Building the Kantorovich potential of five dipoles on 10 sites of a Lieb lattice

A finite lattice model has five dipoles, at most one per site. The sites are A (0,0), B (1,0), C (1,1), D (0,2), E (1,2), F (2,2), G (3,2), H (1,3), J (0,4), K (1,4):

  A B
    C
  D E F G
    H
  J K

The dipolar pair energy 400/r³ is rounded to w = 400, 141, 50, 36, 18, 15, 13, 9, 6, 6 at squared distances r² = 1, 2, 4, 5, 8, 9, 10, 13, 16, 17. The mean occupations are ρ = A 0.5, B 0.9, C 0.7, D 0.3, E 0.6, F 0.9, G 0.5, H 0.3, J 0.1, K 0.2. A plan is a mixture of configurations (lists of occupied sites) with these means, and V is the least mean repulsion of any plan. No quantum state with these occupations has less.

The pair energies are
    B   C   D   E   F   G   H   J   K
A 400 141  50  36  18   9  13   6   6
B     400  36  50  36  18  15   6   6
C         141 400 141  36  50  13  15
D             400  50  15 141  50  36
E                 400  50 400  36  50
F                     400 141  18  36
G                          36   9  18
H                             141 400
J                                 400

Given any potential u on the sites, call a configuration's repulsion minus its sum of u its net energy. If c is the lowest of the 252 net energies, averaging gives V ≥ c + Σ u_i ρ_i. Start from the potential of ρ less the one unit of charge nearest the site (its own first), rounded: u = A 322, B 529, C 757, D 249, E 822, F 606, G 256, H 296, J 56, K 81. The lowest are ACEGJ, ACEGK, with c = 736 − 322 − 757 − 822 − 256 − 56 = −1477, so V ≥ −1477 + 2518.9 = 1041.9.

If every lowest configuration has at most k dipoles in a set S, but ρ(S) > k, raising u on S by δ gains δ(ρ(S) − k), until a fuller configuration ties. Each step scans many sets for an S with a large gain. It lists the configurations that are lowest, then one that ties with them soonest and its present net energy. A site written twice counts double, and is raised by 2δ.
1. S = BF has ρ = 1.8 but gets none from ACEGJ, ACEGK. ABEFJ has 2 there, at 1006 − 322 − 529 − 822 − 606 − 56 = −1329, so δ = 148/2 = 74. Now u = (322, 603, 757, 249, 822, 680, 256, 296, 56, 81), c = −1477, V ≥ 1175.1.
2. S = ABCDEFG has ρ = 4.4 but gets 4 from ABEFJ, ACEGJ, ACEGK. BCDFG has 5 there, at 1273 − 603 − 757 − 249 − 680 − 256 = −1272, so δ = 205. Now u = (527, 808, 962, 454, 1027, 885, 461, 296, 56, 81), c = −2297, V ≥ 1257.1.
3. S = CEFH has ρ = 2.5 but gets 2 from ABEFJ, ACEGJ, ACEGK, BCDFG. BCDFH has 3 there, at 1151 − 808 − 962 − 454 − 885 − 296 = −2254, so δ = 43. Now u = (527, 808, 1005, 454, 1070, 928, 461, 339, 56, 81), c = −2383, V ≥ 1278.6.
4. S = ABCFGHJK has ρ = 4.1 but gets 4 from ABEFJ, ACEGJ, ACEGK, BCDFG, BCDFH. ACFGH has 5 there, at 985 − 527 − 1005 − 928 − 461 − 339 = −2275, so δ = 108. Now u = (635, 916, 1113, 454, 1070, 1036, 569, 447, 164, 189), c = −2815, V ≥ 1289.4.
5. S = ABC has ρ = 2.1 but gets 2 from ABEFJ, ACEGJ, ACEGK, ACFGH, BCDFG, BCDFH. ABCFH has 3 there, at 1355 − 635 − 916 − 1113 − 1036 − 447 = −2792, so δ = 23. Now u = (658, 939, 1136, 454, 1070, 1036, 569, 447, 164, 189), c = −2861, V ≥ 1291.7.
6. S = BCEF has ρ = 3.1 but gets at most 3 from ABCFH, ABEFJ, ACEGJ, ACEGK, ACFGH, BCDFG, BCDFH. BCEFJ has 4 there, at 1500 − 939 − 1136 − 1070 − 1036 − 164 = −2845, so δ = 16. Now u = (658, 955, 1152, 454, 1086, 1052, 569, 447, 164, 189), c = −2909, V ≥ 1293.3.
7. S = EFGH has ρ = 2.3 but gets 2 from ABCFH, ABEFJ, BCDFG, BCDFH, BCEFJ. ABEFG has 3 there, at 1417 − 658 − 955 − 1086 − 1052 − 569 = −2903, so δ = 6. Now u = (658, 955, 1152, 454, 1092, 1058, 575, 453, 164, 189), c = −2921, V ≥ 1295.1.
8. S = ACDEFK has ρ = 3.2 but gets 3 from ABCFH, ABEFG, ABEFJ, BCDFG, BCDFH, BCEFJ. ACEFJ has 4 there, at 1209 − 658 − 1152 − 1092 − 1058 − 164 = −2915, so δ = 6. Now u = (664, 955, 1158, 460, 1098, 1064, 575, 453, 164, 195), c = −2939, V ≥ 1296.3.
9. S = K has ρ = 0.2 but gets none from ABCFH, ABEFG, ABEFJ, ACEFJ, BCDFG, BCDFH, BCEFJ. ABEFK has 1 there, at 1038 − 664 − 955 − 1098 − 1064 − 195 = −2938, so δ = 1. Now u = (664, 955, 1158, 460, 1098, 1064, 575, 453, 164, 196), c = −2939, V ≥ 1296.5.
10. S = CEFFGHK has ρ = 4.1 but gets at most 4 from ABCFH, ABEFG, ABEFJ, ABEFK, ACEFJ, BCDFG, BCDFH, BCEFJ, BCEGK. ACEFK has 5 there, at 1243 − 664 − 1158 − 1098 − 1064 − 196 = −2937, so δ = 2. Now u = (664, 955, 1160, 460, 1100, 1068, 577, 455, 164, 198), c = −2947, V ≥ 1296.7.

The lowest configurations can now be mixed into ρ, and such a plan attains the bound:
probability | configuration | repulsion | sum of u
0.3 | ABEFG | 400 + 36 + 18 + 9 + 50 + 36 + 18 + 400 + 50 + 400 = 1417 | 4364
0.2 | BCDFH | 400 + 36 + 36 + 15 + 141 + 141 + 50 + 50 + 141 + 141 = 1151 | 4098
0.1 | ABCFH | 400 + 141 + 18 + 13 + 400 + 36 + 15 + 141 + 50 + 141 = 1355 | 4302
0.1 | ACEFK | 141 + 36 + 18 + 6 + 400 + 141 + 15 + 400 + 50 + 36 = 1243 | 4190
0.1 | BCDFG | 400 + 36 + 36 + 18 + 141 + 141 + 36 + 50 + 15 + 400 = 1273 | 4220
0.1 | BCEFJ | 400 + 50 + 36 + 6 + 400 + 141 + 13 + 400 + 36 + 18 = 1500 | 4447
0.1 | BCEGK | 400 + 50 + 18 + 6 + 400 + 36 + 15 + 50 + 50 + 18 = 1043 | 3990
Hence V = 0.3·1417 + 0.2·1151 + 0.1·1355 + 0.1·1243 + 0.1·1273 + 0.1·1500 + 0.1·1043 = 1296.7, which is 293.66 below the mean field, Σ_{i<j} w_ij ρ_i ρ_j = 1590.36. Relative to that 293.66, the gap was 87% initially, 13% after step 2, 1.7% after step 5, 0.14% after step 8 and 0.068% after step 9.

A state with this density exceeds V by its mean net energy above c. The next configurations are ABEFJ (2 above), BCDFK (3 above), BCFGH (5 above), ACFGH (8 above), ACEFG (9 above) and ACEGK (9 above), which ties with one other. So any state with this density, quantum or classical, whose repulsion is at most 1296.9 has at least 90% of its probability on the ten lowest ones.